The Neumann gap of a polyomino of 16 squares

· · A B C ·
· · D · · ·
· E F G H I
J K L M · ·
· · N O P ·

With ∂ψ/∂n = 0 on the boundary of these 16 unit squares, the continuum −∇² has λ₁ = 0. Bound λ₂. Where is its eigenfunction steepest?

Bounds are rounded outwards (lower ones down, upper ones up). Widths come from the printed bounds.

Let m be the mean of ψ on a square. Over adjacent pairs, Σ(m − m′)² ≤ ∫|∇ψ|², and the variance within the squares is at most ∫|∇ψ|²/π². Adding the variances between and within them gives 1/λ₂ ≤ 1/a + 1/π², where a is the gap of the squares' graph Laplacian.

Dropping KL, LM and NO leaves a tree. Join every pair of squares by its path. By Cauchy–Schwarz, 16/a is at most the largest total length of the paths through one link.

link | smaller side | sizes | each side's summed distances to it | total length
FG | GHIMOP | 6, 10 | 9, 19 | 6×10 + 10×9 + 6×19 = 264
DF | ABCD | 4, 12 | 6, 24 | 4×12 + 12×6 + 4×24 = 216
AD | ABC | 3, 13 | 3, 36 | 3×13 + 13×3 + 3×36 = 186
GM | MOP | 3, 13 | 3, 32 | 3×13 + 13×3 + 3×32 = 174
EF | EJK | 3, 13 | 3, 28 | 3×13 + 13×3 + 3×28 = 162
AB | BC | 2, 14 | 1, 49 | 2×14 + 14×1 + 2×49 = 140
MO | OP | 2, 14 | 1, 45 | 2×14 + 14×1 + 2×45 = 132
EK | JK | 2, 14 | 1, 41 | 2×14 + 14×1 + 2×41 = 124
GH | HI | 2, 14 | 1, 35 | 2×14 + 14×1 + 2×35 = 112
FL | LN | 2, 14 | 1, 31 | 2×14 + 14×1 + 2×31 = 104
BC | C | 1, 15 | 0, 63 | 15 + 63 = 78
OP | P | 1, 15 | 0, 59 | 15 + 59 = 74
JK | J | 1, 15 | 0, 55 | 15 + 55 = 70
HI | I | 1, 15 | 0, 49 | 15 + 49 = 64
LN | N | 1, 15 | 0, 45 | 15 + 45 = 60

So a ≥ 2/33 and λ₂ ≥ 0.0602. The full Laplacian has the diagonal (2, 2, 1, 2, 2, 4, 3, 2, 1, 1, 3, 4, 3, 2, 3, 1). With 0.13 taken off it, the pivots are 1.87, 1.34, 0.121, −0.204, 1.87, 8.24, 2.75, 1.51, 0.206, 0.870, 1.15, 2.74, 1.66, 1.40, 1.16, 0.0057. Only D's is negative, so a > 0.13 and λ₂ ≥ 0.128. From above, try a bilinear ψ with these corner values:

 ·  · 14 16 20 22  ·
 ·  · 10 13 20 22  ·
 · −2  1  1 −5 −7 −8
−4 −3 −3 −4 −5 −7 −8
−4 −4 −5 −6 −7 −8  ·
 ·  · −6 −7 −7 −8  ·

Summed from A to P, ∫|∇ψ|² = (112 + 204 + 24 + 684 + 60 + 124 + 136 + 24 + 6 + 4 + 16 + 30 + 30 + 12 + 4 + 6)/6 = 246, ∫ψ² = (6376 + 10812 + 15888 + 1746 + 138 + 118 + 442 + 1308 + 2028 + 508 + 514 + 744 + 1104 + 1302 + 1642 + 2028)/36 = 7783/6 and ∫ψ = 1/4. Without its mean, ψ gives λ₂ ≤ 0.190. On triangles of diameter h, Crouzeix–Raviart elements with Liu's correction, and conforming linear ones, give these lower and upper bounds:

h | edges | lower | upper | width/upper | time
1 | 110 | 0.145 | 0.191 | 24% | 10 ms
1/2 | 412 | 0.156 | 0.175 | 11% | 30 ms
1/4 | 1592 | 0.1613 | 0.1683 | 4.2% | 60 ms
1/8 | 6256 | 0.1633 | 0.1661 | 1.7% | 0.4 s (also bounding λ₃ to λ₆)

As the last mesh also gives λ₃ ≥ 0.340, the level is simple. An accurate trial state spends these percentages of its kinetic energy in each square, uncertified:

 ·  · 13 13  2  ·
 ·  · 41  ·  ·  ·
 ·  3 14  6  1 <1
<1  1  2  2  ·  ·
 ·  ·  1  1 <1  ·

B, D and F take 68% of it, on 19% of the area.